Magnetization steps of spins 3/2 on an open chain of 10

All 10 sites have spin s = 3/2. H = Σ J Sᵢ·Sⱼ over 9 bonds:
J = 4 on 4–5, 6–7
J = 1 on 1–2, 2–3, 3–4, 5–6, 7–8, 8–9, 9–10
Bound the lowest energy E(S) of each total spin. With M the total Sᶻ, which M are provably the ground state's in H − hM?

Bounds on E(S) are rounded outwards (lower ones down, upper ones up), and the largest ε is rounded up. Gaps, steps and percentages come from the printed numbers.

The polarized state has E(15) = 7×2.25 + 2×9 = 33.75. A magnon Σ uᵢS⁻ᵢ lowers this by ε if εuᵢ = Σⱼ J sⱼ(uᵢ − uⱼ). Here Σⱼ J sⱼ is 1.5 on {1,10}, 3 on {2,3,8,9} and 7.5 on {4,5,6,7}, which leads to ε(ε − 3)(ε⁴ − 21ε³ + (207/2)ε² − (243/2)ε + 81/4)(ε⁴ − 21ε³ + (243/2)ε² − (459/2)ε + 405/4) = 0. The largest ε is the top root of ε⁴ − 21ε³ + (207/2)ε² − (243/2)ε + 81/4, just under 14.3857. With each spin split into 2s spins 1/2, magnons are bosons whose hard cores and SᶻSᶻ repulsion (J > 0) only raise the energy, so E(15 − k) ≥ 33.75 − 14.3857k, and ε is the saturation field.

For S = 13, split H − 11M into solvable pieces, whose minima add up to a lower bound. S(A) sums the spins on the sites A, and a ⊗ b → c gives the sizes of two spins and of their sum. M′ is a piece's own M:
  S₃·S₄ − 3M′ is least at 3/2 ⊗ 3/2 → 2: −0.75 − 3×2 = −6.75; likewise S₇·S₈
  4 S₄·S₅ − 8M′ is least at 3/2 ⊗ 3/2 → 1: 4×(−2.75) − 8×1 = −19; likewise S₆·S₇
  S₅·S₆ − 3M′ is least at 3/2 ⊗ 3/2 → 2: −0.75 − 3×2 = −6.75
  S₂·S(1,3) − 8M′ is least at 3/2 ⊗ 3 → 9/2: 4.5 − 8×(9/2) = −31.5; likewise S₉·S(8,10)
The pieces' fields total 8 on 1, 2, 9, 10; 8 + 3 = 11 on 3…8. The field missing on single spins costs at most 4×3×(3/2) = 18. The sum is −2×6.75 − 2×19 − 6.75 − 2×31.5 − 18 = −139.25, so at M = S, E(S) ≥ −139.25 + 11S.

A moment bound minimizes ⟨H⟩ requiring only ⟨O†O⟩ ≥ 0 for spin polynomials O of a given degree (at degree 3, scalars and vectors on connected sites), and that S² acts as S(S+1) in the moments used. From degree 2 it also uses two facts about a sector's lowest state: ⟨[H, Sᵢ·Sⱼ×Sₖ]⟩ = 0, and ⟨[O, [H, O]]⟩ ≥ 0 for O = Σ c Sᵢ·Sⱼ. At S = 13 the sizes are 25 (<0.1 s), 560 (0.7 s) and 948 (1 s) moments. Certified bounds on E(S), with the pieces retuned for each S:
S | multiplets | magnons ≥ | pieces ≥ | degree 1 ≥ | degree 2 ≥ | degree 3 ≥ | trial ≤
14 | 9 | 19.364 | 18.750 | −8.149 | 18.653 | 19.363 | 19.365
13 | 45 | 4.978 | 3.750 | −15.746 | 5.810 | 6.270 | 6.297
12 | 165 | −9.408 | −6.750 | −22.259 | −4.790 | −4.319 | −3.981
11 | 485 | −23.793 | −17.250 | −28.026 | −13.216 | −12.791 | −12.671
10 | 1197 | −38.179 | −22.965 | −33.190 | −19.711 | −19.316 | −18.914
9 | 2553 | −52.565 | −28.608 | −37.809 | −24.947 | −24.441 | −24.121
8 | 4785 | −66.950 | −34.250 | −41.913 | −29.503 | −29.029 | −28.645
7 | 7965 | −81.336 | −38.000 | −45.512 | −33.527 | −33.097 | −32.794
6 | 11,845 | −95.722 | −41.250 | −48.609 | −37.048 | −36.655 | −36.302
5 | 15,753 | −110.107 | −43.750 | −51.191 | −40.072 | −39.722 | −39.489
4 | 18,657 | −124.493 | −46.250 | −53.228 | −42.591 | −42.293 | −41.983
3 | 19,425 | −138.879 | −48.750 | −54.678 | −44.530 | −44.301 | −44.211
2 | 17,225 | −153.265 | −48.750 | −55.564 | −45.103 | −44.918 | −44.832
1 | 11,925 | −167.650 | −48.750 | −56.042 | −45.303 | −45.138 | −45.086
0 | 4269 | −182.036 | −48.750 | −56.251 | −45.372 | −45.222 | −45.191

Relative to the spectrum's width, about 33.75 + 45.191 = 78.941, the worst gaps to the trial energies are 173% for magnons (at S = 0), 7.1% for pieces (at S = 8), 35% for degree 1 (at S = 14), 1.1% for degree 2 (at S = 8) and 0.51% for degree 3 (at S = 10).

M = S is lowest wherever its trial energy − hS is below the lower bound − hS′ of every other spin S′. That proves these steps below saturation:
  M = 0 between h = 0 and −45.138 + 45.191 = 0.053
  M = 1 between h = −45.086 + 45.222 = 0.136 and −44.918 + 45.086 = 0.168
  M = 2 between h = −44.832 + 45.138 = 0.306 and −44.301 + 44.832 = 0.531
  M = 3 between h = −44.211 + 44.918 = 0.707 and −42.293 + 44.211 = 1.918
  M = 5 between h = −39.489 + 42.293 = 2.804 and −36.655 + 39.489 = 2.834
  M = 10 between h = −18.914 + 24.441 = 5.527 and −12.791 + 18.914 = 6.123
  M = 11 between h = −12.671 + 19.316 = 6.645 and −4.319 + 12.671 = 8.352
  M = 12 between h = −3.981 + 12.791 = 8.81 and 6.27 + 3.981 = 10.251
  M = 13 between h = 6.297 + 4.319 = 10.616 and 19.364 − 6.297 = 13.067
  M = 14 between h = 19.365 − 6.27 = 13.095 and 33.75 − 19.365 = 14.385
The widest of these, at 13/15 of the full M, spans 17% of the saturation field. The table leaves M = 4, 6, 7, 8 and 9 undecided. The graph is bipartite, so Lieb–Mattis gives S = 0 at h = 0 without any numerics.